Lower bounds from spin-reflection positivity for a C₁₁H₁₁ radical with one hexagon in the Hubbard model

The molecule is C₁₁H₁₁, with the SMILES [CH2]C=Cc1cccc(C=C)c1. Its 11 carbons, numbered in that order, have one π orbital each, and the 11 bonds are 1–2–…–10, 4–11 and 8–11. The Hamiltonian is H = −t Σ hᵢⱼ + U Σ nᵢ↑nᵢ↓, where hᵢⱼ = Σσ (c†ᵢσ cⱼσ + h.c.) hops along a bond. Here t = 1 and U = 1.5, so energies are in units of t.

E(M) is the lowest energy of this finite lattice model with 11 π electrons and Sᶻ = M, that is, with total spin at least M. We certify these energies and the spin gap.

Bounds are rounded outwards (lower ones down, upper ones up), unless marked ≈. Differences and percentages come from the printed numbers, and errors marked < are rounded up.

Atoms 1, 3, 5, 7, 9 and 11 form one sublattice, against five in the other, and we start from half the difference, M = 1/2. Exchange particles and holes for the down spins, with a sign on one sublattice. A state becomes a 462×462 matrix W, indexed by the occupations a of six up electrons and b of six down holes. H acts as L(W) = TW + WT + D∘W, where T is the spinless hopping, ∘ multiplies entries, and D(a, b) = 9 − 1.5a·b. The cross term is minus a Gram matrix.

Replacing a Hermitian W by |W| can't raise that term and changes no other, so some lowest state has W₀ ⪰ 0 (Lieb). If W ≻ 0 and L(W) ⪰ eW, then E(1/2) tr(W₀W) = tr(W₀L(W)) ≥ e tr(W₀W). This matrix form of Barta's bound needs only 462×462 factorizations for 213,444 amplitudes. The Hückel levels are ±2.229, ±1.686, ±1.320, ±1, ±0.669 and 0. W = 1 has L(W) = 2T, so the lowest six give e ≈ 2×(−6.904) = −13.808. The best determinant found gives −9.83300 and a converged Lanczos vector −10.25681. Errors below are measured from the latter, as shares of the correlation energy between the two, 0.42381.

The matrix exp(−βT) is a projected spin-density-wave state, and multiplying its entries by exp(−gD), a Gutzwiller factor, keeps it positive. With tr W² = 1 and δ = 10⁻⁷ added to the diagonal, the largest e and the Rayleigh quotient bracket E(1/2) (a dash is below −100):

β | g = 0 | g = 0.05 | g = 0.1 | g = 0.2 | g = 0.3
0.3 | [−11.8, −5.8] | [−11.9, −5.5] | [−12.0, −5.2] | [−12.2, −4.6] | [−12.3, −4.1]
0.5 | [−11.03, −7.8] | [−11.13, −7.6] | [−11.24, −7.3] | [−11.5, −6.7] | [−11.7, −6.1]
0.7 | [−12.9, −8.9] | [−10.74, −8.8] | [−10.83, −8.6] | [−11.05, −8.1] | [−11.3, −7.5]
1.5 | [–, −9.83] | [−40, −9.95] | [−18.3, −10.01] | [−10.48, −9.97] | [−10.67, −9.71]
3 | [–, −9.81] | [−59, −9.99] | [−30, −10.12] | [−24, −10.207] | [−20.3, −10.07]
10 | [–, −9.79] | [–, −9.97] | [–, −10.11] | [–, −10.206] | [–, −10.08]

The best lower bound here, at β = 1.5 and g = 0.2, errs by 53%, and the best upper bound, at β = 3 and g = 0.2, by 12%. The latter state's own lower bound is worse than that of W = 1. Lanczos vectors grown from W = 1 needn't be positive, so δ is tuned for their lower bounds.

steps | least eigenvalue of W | δ | E(1/2) ≥ | error | E(1/2) ≤ | error
4 | −0.05 | 0.1 | −11.71 | 343% | −7.969 | 540%
8 | −0.01 | 0.1 | −10.67 | 97% | −10.000 | 61%
12 | −0.01 | 0.1 | −11.45 | 282% | −10.234 | 5.4%
16 | −8×10⁻⁴ | 0.01 | −11.22 | 227% | −10.25584 | 0.23%
24 | −5×10⁻⁵ | 3×10⁻⁴ | −10.53 | 64% | −10.25680 | 0.0024%
32 | −3×10⁻⁷ | 3×10⁻⁵ | −10.2614 | 1.1% | −10.25681 | <0.003%

After 79 Lanczos steps, W's eigenvalues begin 0.950, 0.169, 0.132, 0.122 and 0.092, and eight of the 462 are below 10⁻⁷. With δ = 10⁻⁹ it proves −10.25682 ≤ E(1/2) ≤ −10.25681, in 2.8 s. Other sectors go the same way.

M | size of W | free electrons | E(M) ≥ | E(M) ≤ | E(M) − E(M − 1)
1/2 | 462 | −13.808 | −10.2569 | −10.2568 | –
3/2 | 330 | −12.470 | −9.2450 | −9.2449 | [1.0118, 1.0120]
5/2 | 165 | −10.470 | −7.6850 | −7.6849 | [1.5599, 1.5601]
7/2 | 55 | −7.830 | −5.7648 | −5.7646 | [1.9201, 1.9204]
9/2 | 11 | −4.458 | −3.2659 | −3.2658 | [2.4987, 2.4990]
11/2 | 1 | 0.000 | 0.0000 | 0.0000 | [3.2658, 3.2659]

So the ground state is a doublet, and the lowest state of higher spin is 1.0118 to 1.0120 above it, against 1.338 for free electrons.